A correlation in the Ising ferromagnet on the square-kagome lattice

The infinite square-kagome lattice has sites A to F in each cell (x,y). The bonds are A–B, A–C, A–D, A–F(0,−1), B–C(1,0), B–E, B–F(0,−1), C–D, C–E(−1,0), D–E, D–F, E–F and their translates, where a bare letter means cell 0. Each site has a spin + or −, and δᵢⱼ is 1 for equal spins and 0 otherwise. The Boltzmann weight has a factor 2^δᵢⱼ for each bond. Up to a shift of the energy's zero, that is H = −ΣJσᵢσⱼ with βJ = 0.347. Bound ⟨δᵢⱼ⟩ on sites B and E, averaged over the lattice's symmetries, in any periodic Gibbs state.

Bounds are rounded outwards (lower ones down, upper ones up), and the gaps between them come from the printed numbers.

Averaging over lattice symmetries and reversing all spins keeps a state Gibbs. In a Gibbs state any finite set of free sites has Boltzmann probabilities given its boundary (the Dobrushin–Lanford–Ruelle equations), but the boundary's distribution is unknown. So any quantity's average lies between its least and greatest conditional mean, and terms that average to zero by symmetry may be added to it first. The tables give these conditional means, with one boundary state for each distinct row of means, and in each ⟨X⟩ is the wanted average.

Let site 0 = A be free, with the boundary 1 = B, 2 = C, 3 = D, 4 = F(0,−1). Take X = (δ₀₁ + δ₀₃)/2, Y = (δ₀₂ + δ₀₄)/2 and V = (δ₁₄ + δ₂₃)/2. By symmetry ⟨Y⟩ = ⟨V⟩.
boundary | odds +:− | X | Y | V | X + (3/4)(Y − V)
++++ | 16:1 | 16/17 | 16/17 | 1 | 61/68
+++− | 4:1 | 4/5 | 1/2 | 1/2 | 0.800
++−+ | 4:1 | 1/2 | 4/5 | 1/2 | 0.725
++−− | 1:1 | 1/2 | 1/2 | 0 | 0.875
+−−+ | 1:1 | 1/2 | 1/2 | 1 | 0.125
X is least at ++−+, ++−− and +−−+, so ⟨X⟩ ≥ 1/2. X + (3/4)(Y − V) is greatest at ++++, so ⟨X⟩ ≤ 61/68.

Let sites 0 = A and 1 = B be free, with the boundary 2 = C, 3 = D, 4 = F(0,−1), 5 = C(1,0), 6 = E. Take X = δ₀₁, Y = (δ₀₄ + δ₁₄)/2 and V = (δ₂₃ + δ₅₆)/2. By symmetry ⟨Y⟩ = ⟨V⟩.
boundary | odds ++:+−:−+:−− | X | Y | V | X − (1/6)(Y − V) | X + (2/9)(Y − V)
+++++ | 64:4:4:1 | 65/73 | 68/73 | 1 | 0.902 | 575/657
++++− | 16:4:1:1 | 17/22 | 37/44 | 1/2 | 0.716 | 0.848
+++−− | 16:16:1:4 | 20/37 | 49/74 | 1 | 0.597 | 0.465
++−++ | 4:1:1:1 | 5/7 | 2/7 | 1 | 0.833 | 0.556
++−+− | 4:4:1:4 | 8/13 | 1/2 | 1/2 | 0.615 | 0.615
+−++− | 4:1:1:1 | 5/7 | 5/7 | 0 | 25/42 | 0.873
X − (1/6)(Y − V) is least at +−++−, so ⟨X⟩ ≥ 25/42. X + (2/9)(Y − V) is greatest at +++++, so ⟨X⟩ ≤ 575/657.

Let sites 0 = F(0,−1), 1 = A and 2 = B be free, with the boundary 3 = D(0,−1), 4 = E(0,−1), 5 = C, 6 = D, 7 = C(1,0), 8 = E. Take X = δ₁₂, Y = (δ₀₆ + δ₀₈)/2, V = (δ₅₈ + δ₆₇)/2 and W = (δ₁₆ + δ₂₈ + δ₃₄ + δ₆₈)/4. By symmetry ⟨Y⟩ = ⟨V⟩ and ⟨X⟩ = ⟨W⟩.
boundary | odds +++:++−:+−+:+−−:−++:−+−:−−+:−−− | X | Y | V | W | X + (3/17)(Y − V) | X + (1/7)(Y − V) + (1/4)(X − W)
++++++ | 64:4:4:1:4:1:1:1 | 7/8 | 73/80 | 1 | 153/160 | 0.860 | 539/640
+++++− | 64:16:4:4:4:4:1:4 | 76/101 | 1/2 | 1/2 | 217/404 | 0.752 | 0.806
++++−+ | 64:16:4:4:4:4:1:4 | 76/101 | 88/101 | 1/2 | 363/404 | 0.818 | 0.769
++++−− | 64:64:4:16:4:16:1:16 | 20/37 | 1/2 | 0 | 89/148 | 0.629 | 0.597
+++−+− | 16:4:4:4:1:1:1:4 | 5/7 | 1/5 | 0 | 24/35 | 0.750 | 0.750
+++−−+ | 16:4:4:4:1:1:1:4 | 5/7 | 1/2 | 1 | 1/2 | 149/238 | 0.696
+++−−− | 16:16:4:16:1:4:1:16 | 49/74 | 11/37 | 1/2 | 237/296 | 0.6264 | 0.599
++−+−+ | 16:4:4:4:1:1:1:4 | 5/7 | 4/5 | 0 | 57/70 | 0.855 | 0.804
++−+−− | 16:16:4:16:1:4:1:16 | 49/74 | 1/2 | 1/2 | 163/296 | 0.662 | 0.690
++−−−− | 16:16:16:64:1:4:4:64 | 29/37 | 73/185 | 1 | 9/10 | 0.677 | 0.668
+−++++ | 64:4:4:1:16:4:4:4 | 85/101 | 73/101 | 1 | 277/404 | 0.793 | 0.841
+−+++− | 16:4:1:1:4:4:1:4 | 5/7 | 1/2 | 1/2 | 41/140 | 0.714 | 0.820
+−++−+ | 16:4:1:1:4:4:1:4 | 5/7 | 22/35 | 1/2 | 17/28 | 0.737 | 0.759
+−++−− | 16:16:1:4:4:16:1:16 | 20/37 | 1/2 | 0 | 13/37 | 0.629 | 0.659
+−+−+− | 4:1:1:1:1:1:1:4 | 5/7 | 1/2 | 0 | 1/2 | 0.803 | 0.839
+−+−−+ | 4:1:1:1:1:1:1:4 | 5/7 | 1/2 | 1 | 1/4 | 149/238 | 0.759
X + (3/17)(Y − V) is least at +++−−+ and +−+−−+, so ⟨X⟩ ≥ 149/238. X + (1/7)(Y − V) + (1/4)(X − W) is greatest at ++++++, so ⟨X⟩ ≤ 539/640.

Using every such identity gives a linear program for the boundary states' probabilities. Each row below adds one set of free sites, which replaces any that it contains. Gaps are relative to |⟨δᵢⱼ⟩ − 1/2|, the distance from random states, which is 0.247 at the Monte Carlo estimate ⟨δᵢⱼ⟩ ≈ 0.747.
region added | unknowns | ⟨δᵢⱼ⟩ ≥ | ⟨δᵢⱼ⟩ ≤ | gap | time
each single site | 11 | 0.500 | 0.895 | 160% | 0.01 s
A, B | 15 | 0.627 | 0.855 | 92% | 0.01 s
A, C | 26 | 0.627 | 0.836 | 85% | 0.02 s
A, B, D | 26 | 0.627 | 0.836 | 85% | 0.02 s
F(0,−1), A, B | 30 | 0.627 | 0.836 | 85% | 0.02 s
A, B, D, E | 24 | 0.627 | 0.836 | 85% | 0.01 s
A, B, C, D, E | 10 | 0.686 | 0.813 | 51% | 0.01 s
A, B, C, D, E, C(1,0) | 14 | 0.702 | 0.809 | 43% | 0.01 s
A, B, D, E, A(1,0), C(1,0), D(1,0) | 50 | 0.711 | 0.791 | 32% | 0.06 s
A, B, D, E, A(1,0), B(1,0), C(1,0), D(1,0) | 78 | 0.713 | 0.788 | 30% | 0.2 s

In row 10, the range is [0.649, 0.847] from one region and its own symmetries alone, the same with identities between single sites and [0.713, 0.788] with those between pairs. With the weight 2^(δᵢⱼ) changed to w^(δᵢⱼ), row 10 gives [0.562, 0.563] at w = 5/4, [0.621, 0.630] at w = 3/2, [0.803, 0.961] at w = 3 and [0.848, 0.997] at w = 5.